When do the charges 2 and −5 bind the state (1,1,0)?

An electron in ℝ³ has H = −½Δ − 2/r_A + 5/r_B in atomic units, with A and B fixed R apart. In ξ = (r_A+r_B)/R and η = (r_B−r_A)/R, that state has axial angular momentum m = 0, one node in ξ and one node in η. We enclose the critical distance R* beyond which its energy E is negative.

Bounds are rounded outwards (lower ones down, upper ones up). Gaps and percentages come from the printed bounds, and the last table's shares are rounded down.

Far apart it is A's n = 3 parabolic state with n₁ = 1 and n₂ = 1, and E ≈ −2/9 + 5/R, whose first two terms cancel at R = 22.5. By scaling, a level once bound stays so as R grows. At zero energy, 2r_Ar_B·H splits into X = −∂(ξ²−1)∂ + 3Rξ and Y = −∂(1−η²)∂ − 7Rη. The state is bound exactly when X's second eigenvalue α and Y's second β have α + β < 0.
Put κ² = 6R and x = κ(ξ−1). Expand in Laguerre functions, f = e^(−x/2) Σ cₖLₖ(x). X is the diagonal κ(2k+1) + κ²/2 + ¼, plus D†D with D = x d/dx + ½. D†D is a sum of squares, Σ ¼[k·cₖ₋₁ − (k+1)cₖ₊₁]². On series Σ (2l+1)uₗPₗ(η) of Legendre polynomials, Y has the form Σ [(2l+1)(l²+l−7R)uₗ² + 7R(l+1)(uₗ−uₗ₊₁)²]. Dropping squares lowers every eigenvalue, setting coefficients to zero raises it, and the negative pivots of Gaussian elimination count a form's negative eigenvalues. Forms are shown rounded, but their pivots come from the exact ones.

Take κ = 11.2, so R = 1568/75, and drop the squares that reach k ≥ 4 or l ≥ 11. X − 97 leaves a tail ≥ 66.7 and
−22.83c₀² − 0.43c₁² + 21.97c₂² + 44.37c₃² + 0.25c₁² + 0.25(c₀ − 2c₂)² + 0.25(2c₁ − 3c₃)²,
with the pivots −22.6 (c₀), 0.820 (c₁), 23.0 (c₂), 43.9 (c₃), so α ≥ 97. Y + 97 leaves a tail ≥ 82.6 and this matrix:
l | diagonal | to l+1 | pivot
0 | 97 | −146.3 | 97.0
1 | 297 | −292.7 | 76.2
2 | 515 | −439.0 | −609
3 | 763 | −585.4 | 1079
4 | 1053 | −731.7 | 736
5 | 1397 | −878.1 | 669
6 | 1807 | −1024 | 655
7 | 2295 | −1171 | 692
8 | 2873 | −1317 | 891
9 | 3553 | −1463 | 1607
10 | 2737 | – | 1404
With one negative pivot, β ≥ −97, so R* ≥ 1568/75.

Take κ = 11.5, so R = 529/24, and zero the coefficients with k ≥ 4 or l ≥ 11. X − 103 leaves the form
−25.13c₀² − 2.125c₁² + 20.88c₂² + 43.88c₃² + 0.25c₁² + 0.25(c₀ − 2c₂)² + 0.25(2c₁ − 3c₃)² + 0.25(3c₂)² + 0.25(4c₃)²,
with the pivots −24.9 (c₀), −0.875 (c₁), 24.1 (c₂), 52.7 (c₃), so α < 103. Y + 103 leaves this matrix:
l | diagonal | to l+1 | pivot
0 | 103 | −154.3 | 103
1 | 315 | −308.6 | 83.9
2 | 545 | −462.9 | −590
3 | 805 | −617.2 | 1168
4 | 1107 | −771.5 | 781
5 | 1463 | −925.8 | 701
6 | 1885 | −1080 | 662
7 | 2385 | −1234 | 623
8 | 2975 | −1389 | 531
9 | 3667 | −1543 | 35.7
10 | 4473 | – | −62274
With 2 negative pivots, β < −103, so R* < 529/24.

With R tuned, longer cuts close in on R*:
Laguerre terms | Legendre terms | R* ≥ | R* < | gap/R* | time
3 | 3 | 8.47 | none | – | 8 ms
3 | 5 | 14 | 118 | 483% | 9 ms
3 | 7 | 17.8 | 25.6 | 36% | 10 ms
3 | 9 | 20.3 | 21.9 | 7.4% | 10 ms
4 | 11 | 21.486 | 21.531 | 0.21% | 10 ms
4 | 13 | 21.5186 | 21.5212 | 0.012% | 10 ms
6 | 15 | 21.520875 | 21.520889 | 6.5×10⁻⁵% | 20 ms
The estimate 22.5 was 4.5% too large.

Past 21.5, separation at E < 0 encloses the energy:
R | E | share of −2/9, at least | large-R series
24 | [−0.0209, −0.0208] | 9.3% | −0.0139
28 | [−0.0478, −0.0477] | 21% | −0.0437
34 | [−0.0773, −0.0772] | 34% | −0.0752
43 | [−0.107, −0.106] | 47% | −0.106
65 | [−0.146, −0.145] | 65% | −0.145
110 | [−0.177, −0.176] | 79% | −0.177